Order of two Bloch levels at Γ in a rhombohedral lattice with space group R3̄m

A particle in the infinite continuum has H = −∇² + V, with

V = −0.2 C₁ + 0.05 C₂
C₁ = cos 3z
C₂ = cos(x − 2z) + cos(y + 2z) + cos(x − y + 2z)

The coordinates are the phases bᵢ·r of the conventional cell's reciprocal basis, so ∇² = ∂x² + ∂x∂y + ∂y² + 0.1∂z², with energies in units of ħ²b₁²/2m. Reciprocal vectors G = (h, j, l) have integer entries with j + l − h divisible by 3, and |G|² = h² + hj + j² + 0.1l².

At Bloch vector k = (0, 0, 0), sector A is even under (x, y, z) → (−x, −y, −z), and odd under (−y, −x, z). Sector B is odd under (−x + y, y, z) and (−x, −y, −z). Bound their lowest levels, E_A and E_B, and Δ = E_B − E_A.

Bounds are rounded outwards (lower ones down, upper ones up). Percentages, and bounds on Δ for this V, come from the printed numbers.

Term by term V ≥ −(0.2×1 + 0.05×3) = −0.35, and subdividing the cell proves V ≥ v = −0.291.

Sector A has symmetrized waves of kinetic energy 1.1, 1.4, 2.6, …, of which nine are needed.

function | kinetic energy t | mean square
f₁ = cos(x + z) − cos(y − z) | 1.1 | 1
f₂ = cos(x − 2z) − cos(y + 2z) | 1.4 | 1
f₃ = cos(x + 4z) − cos(y − 4z) | 2.6 | 1
f₄ = cos(2x − y) − cos(x − 2y) | 3 | 1
f₅ = cos(x − 5z) − cos(y + 5z) | 3.5 | 1
f₆ = cos(2x − y + 3z) − cos(x − 2y + 3z) | 3.9 | 1
f₇ = sin(x + y) sin 3z | 3.9 | 1/4
f₈ = cos(2x − z) − cos(2y + z) | 4.1 | 1
f₉ = cos(2x − 4z) − cos(2y + 4z) | 5.6 | 1

C₁f₁ = (1/2) f₂ + (1/2) f₃
C₂f₁ = −(1/2) f₁ + (1/2) f₆ − f₇ + (1/2) f₈
Vf₁ = −0.025 f₁ − 0.1 f₂ − 0.1 f₃ + 0.025 f₆ − 0.05 f₇ + 0.025 f₈
C₁f₂ = (1/2) f₁ + (1/2) f₅
C₂f₂ = −(1/2) f₃ + (1/2) f₄ + (1/2) f₉
Vf₂ = −0.1 f₁ − 0.025 f₃ + 0.025 f₄ − 0.1 f₅ + 0.025 f₉

So f₁ has energy θ = 1.1 − 0.025 = 1.075, and squared couplings (after normalization) w₂ = 0.1² = 0.01, w₃ = 0.1² = 0.01, w₆ = 0.025² = 0.000625, w₇ = 0.05²/4 = 0.000625 and w₈ = 0.025² = 0.000625. Orthogonal to f₁ and f₂, H ≥ t + v ≥ 2.6 − 0.291 = 2.309. So E = 1.0373 is a lower bound if the Schur complement of H − E on f₁ and f₂ is nonnegative. Each other function lowers that by at most the product of its couplings over t + v − E, which leaves [[a, b], [b, c]], with
a = 0.0377 − 0.01/1.2717 − 0.00125/2.5717 − 0.000625/2.7717 ≥ 0.02912
c = 0.3627 − 0.000625/1.2717 − 0.000625/1.6717 − 0.01/2.1717 − 0.000625/4.2717 ≥ 0.35708
|b| = |−0.1 − 0.0025/1.2717| ≤ 0.10197
As a > 0 and ac ≥ b², E_A ≥ 1.0373. From above, f₁ + u f₂ has energy (1.075 − 0.2 u + 1.4 u²)/(1 + u²), and u = 0.28 gives E_A ≤ 1.0467.

Sector B starts at t = 1.1, 1.4, 2.6, …, of which ten are needed.

function | t | mean square
g₁ = sin(x + z) + sin(x − y − z) | 1.1 | 1
g₂ = sin(x − 2z) + sin(x − y + 2z) | 1.4 | 1
g₃ = sin(x + 4z) + sin(x − y − 4z) | 2.6 | 1
g₄ = sin(2x − y) | 3 | 1/2
g₅ = sin(x − 2y) + sin(x + y) | 3 | 1
g₆ = sin(x − 5z) + sin(x − y + 5z) | 3.5 | 1
g₇ = sin(2x − y) cos 3z | 3.9 | 1/4
g₈ = sin(x − 2y − 3z) + sin(x + y + 3z) | 3.9 | 1
g₉ = sin(2x − z) + sin(2x − 2y + z) | 4.1 | 1
g₁₀ = sin(2x − 4z) + sin(2x − 2y + 4z) | 5.6 | 1

C₁g₁ = (1/2) g₂ + (1/2) g₃
C₂g₁ = (1/2) g₁ + g₇ + (1/2) g₈ + (1/2) g₉
Vg₁ = 0.025 g₁ − 0.1 g₂ − 0.1 g₃ + 0.05 g₇ + 0.025 g₈ + 0.025 g₉
C₁g₂ = (1/2) g₁ + (1/2) g₆
C₂g₂ = (1/2) g₃ + g₄ + (1/2) g₅ + (1/2) g₁₀
Vg₂ = −0.1 g₁ + 0.025 g₃ + 0.05 g₄ + 0.025 g₅ − 0.1 g₆ + 0.025 g₁₀

Here θ = 1.1 + 0.025 = 1.125, and w₂ = 0.1² = 0.01, w₃ = 0.1² = 0.01, w₇ = 0.05²/4 = 0.000625, w₈ = 0.025² = 0.000625 and w₉ = 0.025² = 0.000625. Keeping g₁ and g₂, with E = 1.084 below 2.6 − 0.291:
a = 0.041 − 0.01/1.225 − 0.00125/2.525 − 0.000625/2.725 ≥ 0.0321
c = 0.316 − 0.000625/1.225 − 0.001875/1.625 − 0.01/2.125 − 0.000625/4.225 ≥ 0.3094
|b| = |−0.1 + 0.0025/1.225| ≤ 0.098
As a > 0 and ac ≥ b², E_B ≥ 1.084. From above, g₁ + u g₂ has energy (1.125 − 0.2 u + 1.4 u²)/(1 + u²), and u = 0.33 gives E_B ≤ 1.093.

So far 0.0373 ≤ Δ ≤ 0.0557, which already puts A lower. Now let P project on a sector's n functions of least kinetic energy, listed above or not. Ritz's upper bound ignores the rest. Schur's lower bound keeps the couplings to them, but lowers V to −0.291 among them. Aronszajn's lowers W = V + 0.291 ≥ 0 to WP(PWP)⁻¹PW, and also bounds the second level, which Temple's inequality needs.

sector | n | Ritz (upper) | Schur | Aronszajn | Temple | (upper − best lower)/splitting | time
A | 1 | 1.075 | 0.985 | 1.001 | 0.912 | 156% | 3 ms
A | 3 | 1.0399 | 1.0388 | 1.0388 | 1.0330 | 2.3% | 3 ms
A | 8 | 1.03917 | 1.03892 | 1.03892 | 1.03735 | 0.53% | 4 ms
A | 19 | 1.03894428 | 1.03894402 | 1.03894402 | 1.03894012 | 0.00055% | 3 ms
B | 1 | 1.125 | 1.012 | 1.030 | 0.906 | 201% | 4 ms
B | 3 | 1.0875 | 1.0861 | 1.0862 | 1.0788 | 2.7% | 3 ms
B | 9 | 1.08651 | 1.08628 | 1.08628 | 1.08456 | 0.49% | 4 ms
B | 20 | 1.08630098 | 1.08630063 | 1.08630063 | 1.08629458 | 0.00074% | 5 ms

Hence 0.04735635 ≤ Δ ≤ 0.04735696, and A is lower. Among all the levels at this k (uncertified), E_A is shared by bands 5 and 6 and E_B is shared by bands 7 and 8.

First-order perturbation theory gives Δ = 0.05. Second order gives 1.075 − 0.01/0.3 − 0.01/1.5 − 0.00125/2.8 − 0.000625/3 ≈ 1.03435 for A, which is provably too low, by about 9.7% of |Δ|. For B it gives 1.125 − 0.01/0.3 − 0.01/1.5 − 0.00125/2.8 − 0.000625/3 ≈ 1.08435, which is provably too low, by about 4.1% of |Δ|.

With λV in place of V, second order predicts Δ ≈ 0.05 λ.

λ | predicted | certified Δ
−1 | −0.0500 | [−0.0476, −0.0475]
0.25 | 0.0125 | [0.0124, 0.0125]
0.5 | 0.0250 | [0.0245, 0.0246]
1 | 0.0500 | [0.0473, 0.0474]
2 | 0.100 | [0.0881, 0.0882]
4 | 0.200 | [0.165, 0.166]